Ising model on the pyrochlore lattice, with J₁, J₂, J₃, J₃′ and h

The infinite pyrochlore lattice has sites (0,0,0), (1,1,0), (1,0,1), (0,1,1), repeated with periods (2,2,0), (2,0,2) and (0,2,2), with metric R² = x² + y² + z². Each site has a spin σ = ±1, and H = Σ J σᵢσⱼ − Σ h σᵢ, counting each pair once, with couplings labelled by symmetry class.

class | R² | example | pairs per site
1 | 2 | (0,0,0) to (1,1,0) | 3
2 | 6 | (0,0,0) to (2,−1,1) | 6
3 | 8 | (0,0,0) to (−2,2,0), no site at its midpoint | 3
3′ | 8 | (0,0,0) to (2,2,0), a site at its midpoint | 3

Bound the ground-state energy per site, E₀, for (J₁, J₂, J₃, J₃′, h) = (6, 1, 2, −1, 5), (3, 3, −2, 2, 1), (8, 2, 1, 1, 17) and (12, 6, 1, −2, 48).

With spatial averages M = ⟨σ⟩ and C = ⟨σᵢσⱼ⟩, the energy per site is E = 3J₁C₁ + 6J₂C₂ + 3J₃C₃ + 3J₃′C₃′ − hM. An inequality that holds in every state of a small cluster can be averaged over all the cluster's symmetry images. That makes it a linear constraint on these moments in any configuration, periodic or not. Below, a, b, c, … are the values on a cluster's sites, in order, and brackets give the classes of their pairs. Each step adds a constraint that the last optimum violates, and minimizes E again. The steps were picked from a wider search, with the final certificate known.

For (6, 1, 2, −1, 5), E = −5M + 18C₁ + 6C₂ + 6C₃ − 3C₃′. Term by term, E ≥ −38 at the moments (M, C₁, C₂, C₃, C₃′) = (1, −1, −1, −1, 1).
On the pair a (0,0,0), b (1,1,0) [in class 1], L₁ = ⟨(1−a)(1−b)⟩ = 1 − 2M + C₁ ≥ 0. It was −2 at the last optimum; now linear programming gives E ≥ −33 at (0, −1, −1, −1, 1).
On the equilateral triangle a (0,0,0), b (1,1,0), c (1,0,1) [all pairs in class 1], ⟨(a+b+c)²⟩ = 3 + 6C₁ ≥ 1, as the sum is odd, so L₂ = 1 + 3C₁ ≥ 0. It was −2; now E ≥ −68/3 at (1/3, −1/3, −1, −1, 1).
On (0,0,0), (−2,2,0), (−2,0,2) [all pairs in class 3], (a+b+c)² ≥ 1 gives L₃ = 1 + 3C₃ ≥ 0. It was −2; now E ≥ −56/3 at (1/3, −1/3, −1, −1/3, 1).
On (2,2,0), (1,0,1), (3,1,2) [all pairs in class 2], (a+b+c)² ≥ 1 gives L₄ = 1 + 3C₂ ≥ 0. It was −2; now E ≥ −44/3 at (1/3, −1/3, −1/3, −1/3, 1).
On (0,0,0), (2,2,0), (2,0,2) [bc in class 3; ab, ac in 3′], (b+c−a)² ≥ 1 gives L₅ = 1 + C₃ − 2C₃′ ≥ 0. It was −4/3; now E ≥ −38/3 at (1/3, −1/3, −1/3, −1/3, 1/3).
On the regular tetrahedron a (0,0,0), b (1,1,0), c (1,0,1), d (0,1,1) [all pairs in class 1], ⟨(a+b+c+d−1)²⟩ = 5 − 8M + 12C₁ ≥ 1, so L₆ = 1 − 2M + 3C₁ ≥ 0. It was −2/3; now E ≥ −11 at (0, −1/3, −1/3, −1/3, 1/3).
On a (0,0,0), b (1,1,0), c (2,2,0), d (1,0,1), e (0,1,1) [ab, ad, ae, bc, bd, be, de in 1; cd, ce in 2; ac in 3′], ⟨(a+b+c+d+e)²⟩ = 5 + 14C₁ + 4C₂ + 2C₃′ ≥ 1, so L₇ = 2 + 7C₁ + 2C₂ + C₃′ ≥ 0. It was −2/3; now E ≥ −10 at (1/7, −5/21, −1/3, −1/3, 1/3).
On a (0,0,0), b (1,1,0), c (2,2,0), d (2,0,2), e (0,2,2) [ab, bc in 1; bd, be in 2; cd, ce, de in 3; ac, ad, ae in 3′], ⟨(b+c+d+e−a)²⟩ = 5 + 4C₂ + 6C₃ − 6C₃′ ≥ 1, so L₈ = 2 + 2C₂ + 3C₃ − 3C₃′ ≥ 0. It was −2/3; now E ≥ −9 at (4/21, −13/63, −1/3, −1/3, 1/9).
The certificate is E + 9 = (1/2)L₃ + (5/2)L₆ + (3/2)L₇ + (3/2)L₈, in which no term is negative. From above, a search of periodic cells suggests σ = −1 only at (0,0,0), (2,2,0), (1,5,0), (0,1,1), (3,2,1), (1,4,1), (1,3,2), (0,3,3), with periods (2,0,2), (2,4,−2), (−2,4,2) (16-site cell). Per cell 32 of 48, 48 of 96, 32 of 48 and 16 of 48 pairs are antiparallel, and the moments are (0, −1/3, 0, −1/3, 1/3), so E₀ = −9.
Relative to the ordering energy (a uniformly random configuration’s energy minus this one’s), 9, the gap went 322%, 267%, 152%, 107%, 63%, 41%, 22%, 11%, 0, and dropping one constraint reopens it to 11% (L₃), 19% (L₆), 15% (L₇) or 11% (L₈). The simpler choice of σ = −1 only where x ≡ 1 mod 2 (4-site cell) has moments (0, −1/3, −1/3, 1, 1), so the certificate's nonzero terms are L₃ = 4 and L₈ = 4/3, and it lies (1/2)·4 + (3/2)·(4/3) = 4 above the lower bound.

For (3, 3, −2, 2, 1), E = −M + 9C₁ + 18C₂ − 6C₃ + 6C₃′. With L₁ to L₈, E ≥ −132/7 at (3/7, −1/21, −1/3, 1, −1).
On (0,0,0), (2,2,0) [in class 3′], L₉ = ⟨(1−a)(1−b)⟩ = 1 − 2M + C₃′ ≥ 0. It was −6/7; now E ≥ −129/7 at (0, −1/21, −1/3, 1, −1).
On (0,0,0), (1,1,0), (2,2,0) [ab, bc in 1; ac in 3′], (a+b+c)² ≥ 1 gives L₁₀ = 1 + 2C₁ + C₃′ ≥ 0. It was −2/21; now E ≥ −18 at (0, 0, −1/3, 1, −1).
On (2,−2,0), (0,0,0), (1,0,1) [bc in 1; ac in 2; ab in 3], (a−b+c)² ≥ 1 gives L₁₁ = 1 − C₁ + C₂ − C₃ ≥ 0. It was −1/3; now E ≥ −244/15 at (1/15, −1/15, −1/3, 11/15, −13/15).
On a (2,1,−1), b (1,2,−1), c (0,0,0), d (1,1,0), e (2,2,0), f (1,0,1), g (0,1,1) [ab, ad, ae, bd, be, cd, cf, cg, de, df, dg, fg in 1; ac, af, bc, bg, ef, eg in 2; ag, bf, ce in 3′], ⟨(a+b+c+d+e+f+g)²⟩ = 7 + 24C₁ + 12C₂ + 6C₃′ ≥ 1, so L₁₂ = 1 + 4C₁ + 2C₂ + C₃′ ≥ 0. It was −4/5; now E ≥ −27/2 at (0, 1/6, −1/3, 1/2, −1).
On a (1,1,0), b (2,2,0), c (1,0,1), d (3,2,1), e (2,0,2) [ab, ac, bd, ce in 1; ad, ae, bc, de in 2; be, cd in 3], ⟨(a−b−c+d+e)²⟩ = 5 − 8C₁ + 8C₂ − 4C₃ ≥ 1, so L₁₃ = 1 − 2C₁ + 2C₂ − C₃ ≥ 0. It was −1/2; now E ≥ −12 at (0, 0, 0, 1, −1).
The certificate is E + 12 = (1/2)L₉ + (9/2)L₁₂ + (9/2)L₁₃ + (3/2)(1 − C₃) + (1 + C₃′). Take σ = −1 only at (0,0,0), (1,1,0), (−2,2,0), (−1,3,0), (1,0,1), (0,1,1), (3,2,1), (2,3,1), (0,−2,2), (−2,0,2), (3,1,2), (1,3,2), (0,−1,3), (−1,0,3), (2,1,3), (1,2,3), with periods (4,4,0), (4,0,4), (0,4,4) (32-site cell). Per cell 48 of 96, 96 of 192, 0 of 96 and 96 of 96 pairs are antiparallel, which matches the optimum, so E₀ = −12.
Relative to the ordering energy, 12, the gap went 57%, 54%, 50%, 36%, 13%, 0, and dropping one constraint reopens it to 4.2% (L₉), 22% (L₁₂) or 13% (L₁₃). For general couplings the multipliers are h/2 on L₉, (J₁ + 2J₂)/2 on L₁₂, (4J₂ − J₁)/2 on L₁₃, (J₁ − 4J₂ − 6J₃)/2 on (1 − C₃) and (6J₃′ − J₁ − 2J₂ − h)/2 on (1 + C₃′). Varying h alone, the proof holds for 0 ≤ h ≤ 3.

For (8, 2, 1, 1, 17), E = −17M + 24C₁ + 12C₂ + 3C₃ + 3C₃′. With L₁ to L₁₃, E ≥ −97/7 at (3/7, −1/21, −1/3, −1/3, −1/7).
On a (1,1,0), b (2,2,0), c (1,0,1), d (0,1,1), e (2,0,2), f (0,2,2) [ab, ac, ad, cd, ce, df in 1; ae, af, bc, bd, cf, de in 2; be, bf, ef in 3], ⟨(a+b+c+d+e+f−1)²⟩ = 7 − 12M + 12C₁ + 12C₂ + 6C₃ ≥ 1, so L₁₄ = 1 − 2M + 2C₁ + 2C₂ + C₃ ≥ 0. It was −20/21; now E ≥ −185/17 at (7/17, −1/17, −5/17, 9/17, −3/17).
On the sites of L₁₂, ⟨(a+b+c+2d+e+f+g−1)²⟩ = 11 − 16M + 36C₁ + 12C₂ + 6C₃′ ≥ 1, so L₁₅ = 5 − 8M + 18C₁ + 6C₂ + 3C₃′ ≥ 0. It was −28/17; now E ≥ −353/37 at (19/37, 1/37, −9/37, 17/37, 1/37).
On the sites of L₁₂, ⟨(a+b+c+d+e+f+g−2)²⟩ = 11 − 28M + 24C₁ + 12C₂ + 6C₃′ ≥ 1, so L₁₆ = 5 − 14M + 12C₁ + 6C₂ + 3C₃′ ≥ 0. It was −120/37; now E ≥ −43/5 at (1/5, −1/5, −1/3, 7/15, 11/15).
The certificate is E + 43/5 = (3/5)L₆ + 3L₁₄ + (7/10)L₁₅ + (3/10)L₁₆. Take σ = −1 only at (1,2,−1), (0,0,0), (0,4,0), (1,5,0), (0,1,1), (1,3,2), (0,−1,3), (−1,0,3), (0,3,3), (1,1,4), with periods (2,−2,0), (4,4,0), (2,0,6) (24-site cell). Per cell 44 of 72, 76 of 144, 40 of 72 and 28 of 72 pairs are antiparallel, and the moments are (1/6, −2/9, −1/18, −1/9, 2/9), so −43/5 ≤ E₀ ≤ −17/2. The gap, (3/10)·(1/3) = 1/10, comes from L₁₆ = 1/3. The search did not close it.
Relative to the ordering energy, 17/2, the gap went 63%, 28%, 12%, 1.2%, and dropping one constraint widens it to 4.2% (L₆), 16% (L₁₄), 5.9% (L₁₅) or 12% (L₁₆). The simpler choice of σ = −1 only at (0,0,0), (2,2,0), (1,5,0), (0,1,1), (1,4,1), (1,3,2), (0,3,3), with periods (2,0,2), (2,4,−2), (−2,2,4) (16-site cell) has moments (1/8, −1/4, 0, −1/4, 1/4), so the certificate's nonzero terms are L₁₅ = 1/4 and L₁₆ = 1, and it lies (7/10)·(1/4) + (3/10)·1 = 19/40 above the lower bound.

For (12, 6, 1, −2, 48), E = −48M + 36C₁ + 36C₂ + 3C₃ − 6C₃′. With L₁ to L₁₆, E ≥ −33 at (1/4, −1/6, −1/3, 2/3, 5/6).
On the tetrahedron a (−1,−1,0), b (0,0,0), c (1,0,1), d (0,1,1) [ab, bc, bd, cd in 1; ac, ad in 2], ⟨(a+b+c+d−1)²⟩ = 5 − 8M + 8C₁ + 4C₂ ≥ 1, so L₁₇ = 1 − 2M + 2C₁ + C₂ ≥ 0. It was −1/6; now E ≥ −345/11 at (5/11, 1/11, −3/11, 3/11, 7/11).
On (0,0,0), (2,−1,1) [in class 2], L₁₈ = ⟨(1−a)(1−b)⟩ = 1 − 2M + C₂ ≥ 0. It was −2/11; now E ≥ −31 at (1/3, 0, −1/3, 1/3, 2/3).
On the tetrahedron a (0,0,0), b (2,2,0), c (0,1,1), d (2,0,2) [ac in 1; bc, cd in 2; bd in 3; ab, ad in 3′], ⟨(b+c+d−a−1)²⟩ = 5 − 4M − 2C₁ + 4C₂ + 2C₃ − 4C₃′ ≥ 1, so L₁₉ = 2 − 2M − C₁ + 2C₂ + C₃ − 2C₃′ ≥ 0. It was −1/3; now E ≥ −569/19 at (6/19, −1/57, −1/3, 7/19, 31/57).
On a (0,−2,−2), b (−2,0,−2), c (0,−1,−1), d (−1,0,−1), e (−2,−2,0), f (−1,−1,0), g (0,0,0), k (1,1,0), l (2,2,0), m (1,0,1), o (0,1,1), p (2,0,2), r (0,2,2), add these lines, whose means follow the arrows:
  −2(a + b + e + l + p + r) − 6(c + d + f + k + m + o) → −48M
  3(cd + cf + df + km + ko + mo) + 2(ac + bd + ef + kl + mp + or) → 30C₁
  3(ck + cm + dk + do + fm + fo) + 2(ad + af + bc + bf + ce + de + kp + kr + lm + lo + mr + op) → 42C₂
  ab + ae + be + lp + lr + pr → 6C₃
  −2(ag + bg + eg + gl + gp + gr) → −12C₃′
Over 2¹³ states the least sum is −30, so L₂₀ = 5 − 8M + 5C₁ + 7C₂ + C₃ − 2C₃′ ≥ 0. It was −2/3; now E ≥ −525/19 at (4/19, −7/57, −1/3, 11/19, 9/19).
On the sites of L₂₀, add:
  −(a + b + e + l + p + r) − 6(c + d + f + g + k + m + o) → −48M
  3(cd + cf + cg + df + dg + fg + gk + gm + go + km + ko + mo) + ac + bd + ef + kl + mp + or → 42C₁
  3(ck + cm + dk + do + fm + fo) + ad + af + bc + bf + ce + de + kp + kr + lm + lo + mr + op → 30C₂
Over 2¹³ states the least sum is −24, so L₂₁ = 4 − 8M + 7C₁ + 5C₂ ≥ 0. It was −4/19; now E ≥ −27 at (1/2, 0, 0, 1/3, 2/3).
The certificate is E + 27 = 3L₂₀ + 3L₂₁. Take σ = −1 only where x ≡ 1 mod 2 (4-site cell). Per cell 8 of 12, 16 of 24, 0 of 12 and 0 of 12 pairs are antiparallel, and the moments are (0, −1/3, −1/3, 1, 1), so E₀ = −27.
Relative to the ordering energy, 27, the gap went 22%, 16%, 15%, 11%, 2.3%, 0, and dropping one constraint reopens it to 5.4% (L₂₀) or 2.3% (L₂₁).

The searches whose results were kept took 2 s.